Free energy of a mixed-spin Heisenberg cluster of six sites

Quantum spins a, b, c, d, f of size 1/2 and e of size 3/2 have H = ΣJ S·S′ = a·e + b·e + c·e + d·e − 2 (a·f + b·c). With ħ and Boltzmann's constant 1, bound F = −T ln Z at T = 2.

Bounds are rounded outwards (lower ones down, upper ones up), and the gaps between them come from the printed numbers.

There are 2⁵ × 4 = 128 states. With X = S(S + 1) = 3/4 and 15/4, the means mₙ of Hⁿ over them are m₁ = 0, m₂ = ΣJ²XX′/3 = (4×(3/4)×(15/4) + 2×4×(3/4)²)/3 = 21/4 and, with one triangle, bce, m₃ = (2/3)ΣΠ(JX) − ΣJ³XX′/6 = (2/3)(−135/32) − (9/4)/6 = −51/16. Exact integer traces give the next ones as 2157/32, −3435/32, 155337/128, −816921/256.

Adding angular momenta, e·(a + b + c + d) ≥ −9/2, −2 a·f ≥ −1/2 and −2 b·c ≥ −1/2, so H ≥ −11/2. Likewise e·(a + b + c + d) ≤ 3, −2 a·f ≤ 3/2 and −2 b·c ≤ 3/2, so H ≤ 6.

Z/128 is the mean over the spectrum of φ(x) = exp(−(1/2)x), whose derivatives alternate in sign. A Gauss, Radau or Lobatto rule replaces the spectrum by a few weighted nodes with the same first K moments. It fixes none, one or both of those two ends as nodes, and the others are the roots of an orthogonal polynomial. By Hermite's remainder it overestimates Z if it has a node at −11/2, and otherwise underestimates it.
K = 2: Radau gives (21/142) φ(−11/2) + (121/142) φ(21/22) ≈ 2.313 + 0.529, so F ≥ −11.794.
   Radau gives (48/55) φ(−7/8) + (7/55) φ(6) ≈ 1.352 + 0.006, so F ≤ −10.316.
K = 3: Lobatto gives 0.09910 φ(−11/2) + 0.8394 φ(31/148) + 0.06154 φ(6) ≈ 1.550 + 0.756 + 0.003, so F ≥ −11.378.
   Gauss, from the roots of 28x² + 17x − 147, gives 0.4343 φ(−2.615) + 0.5657 φ(2.008) ≈ 1.6056 + 0.2073, so F ≤ −10.893.
K = 4: Radau, from the roots of 9704x² − 11900x − 33963, gives 0.05225 φ(−11/2) + 0.54848 φ(−1.3556) + 0.3993 φ(2.582) ≈ 0.817 + 1.080 + 0.110, so F ≥ −11.098.
   Radau, from the roots of 1712x² + 3196x − 7101, gives 0.31849 φ(−3.1737) + 0.6559 φ(1.307) + 0.02560 φ(6) ≈ 1.5569 + 0.3412 + 0.0013, so F ≤ −10.987.
K = 5: Lobatto, from the roots of 325308x² − 44276x − 1212829, gives 0.04156 φ(−11/2) + 0.4497 φ(−1.864) + 0.4964 φ(2.000) + 0.01235 φ(6) ≈ 0.6501 + 1.1421 + 0.1826 + 0.0006, so F ≥ −11.066.
   Gauss, from the roots of 90576x³ + 118712x² − 1090856x − 334527, gives 0.162701 φ(−4.05566) + 0.56501 φ(−0.29915) + 0.2723 φ(3.044) ≈ 1.2361 + 0.6562 + 0.0594, so F ≤ −11.041.
K = 6: Radau, from the roots of x³ − 1.1184x² − 9.0648x + 4.8081, gives 0.02921 φ(−11/2) + 0.26815 φ(−2.7741) + 0.5128 φ(0.5128) + 0.1898 φ(3.380) ≈ 0.4569 + 1.0734 + 0.3968 + 0.0350, so F ≥ −11.053.
   Radau, from the roots of x³ + 2.63277x² − 9.57535x − 9.17725, gives 0.123568 φ(−4.34923) + 0.5080 φ(−0.8290) + 0.3625 φ(2.545) + 0.005969 φ(6) ≈ 1.0872 + 0.7689 + 0.1015 + 0.0003, so F ≤ −11.047.

Twenty traces took <0.01 s. Gaps are relative to −T ln 128 − F, which is 1.35 at the last row's midpoint.
K | F ≥ | F ≤ | gap
6 | −11.0522 | −11.0478 | 0.33%
7 | −11.05105 | −11.05039 | 0.049%
8 | −11.050666 | −11.050573 | 0.0069%
9 | −11.0506459 | −11.0506360 | 0.00073%
10 | −11.0506402 | −11.0506390 | 8.9×10⁻⁵%
For the lower bound at K = 6, the bond-by-bond floor −6 gives −11.0531, and the floor −5.38 from a certified diagonalization gives −11.0519.

The susceptibility has χT = tr M²e^(−H/T)/Z, with M = ΣSᶻ. The same rules bound that trace, on the spectrum weighted by M², and it is divided by the opposite bound on Z. The mean of M² over all states is ΣX/3 = 5/2, that of M²H is (2/9)ΣJXX′ = 2, and higher powers of H give 91/8, 421/32, 7295/64, 11511/128. With K = 12:
T | F ≥ | F ≤ | χT ≥ | χT ≤
8 | −39.152 | −39.151 | 2.239 | 2.240
4 | −20.086 | −20.085 | 1.974 | 1.975
2 | −11.051 | −11.050 | 1.509 | 1.510
1 | −7.284 | −7.283 | 0.988 | 0.989
1/2 | −6.036 | −6.033 | 0.707 | 0.715